Bounds at every coupling for a Coulomb-plus-quadratic potential in two dimensions

A particle in two dimensions has H = −∇² + V with V = −4/r + gr² (ħ²/2m = 1). E₀ is its lowest energy with angular momentum ℓ = 1. Enclose E₀ for every g > 0 between two values of a single function.

Bounds are rounded outwards (lower ones down, upper ones up). Percentage gaps come from the rounded numbers as printed.

Writing ψ = re^(iθ)f(r) makes f a radial function in 4 dimensions, with ∇²f = f″ + 3f′/r and weight r³.

With s = 1/⟨1/r⟩, the square ‖f′ + af‖² ≥ 0 at the best a puts the kinetic energy at or above 9/(4s²), and ⟨r²⟩ ≥ s². So E₀ ≥ ε(g), the minimum of Φ(s) = gs² − 4/s + 9/(4s²). Setting Φ′ = 0 gives
  g = 9/(4s⁴) − 2/s³ and ε = 9/(2s²) − 6/s
which is the global minimum, as Φ(t) − ε = (t − s)²[9/(4s²) + g(t² + 2st)]/t².

The state f = e^(−ar) with a = 3/(2s) saturates the first inequality, but has ⟨r²⟩ = 5/a² = 20s²/9. So ε(g) ≤ E₀ ≤ ε(20g/9), and as g → ∞ the ratio of the bounds tends to (20/9)^(1/2) ≈ 1.49. At g = 1/10, 1 and 10, Φ is least near s = 1.062, 0.8562 and 0.5757, and at 20/9 times those couplings near 1.010, 0.7581 and 0.4891.

At three couplings, the last bounds on E₀ and their gap as a share of the kinetic energy are
g | lower | upper | numerical (uncertified) | kinetic energy (uncertified) | gap
1/10 | −1.659 | −1.528 | −1.538 | 2.18 | 6.0%
1 | −0.87 | −0.08 | −0.22 | 3.69 | 21%
10 | 3.1 | 6.6 | 5.7 | 8.57 | 41%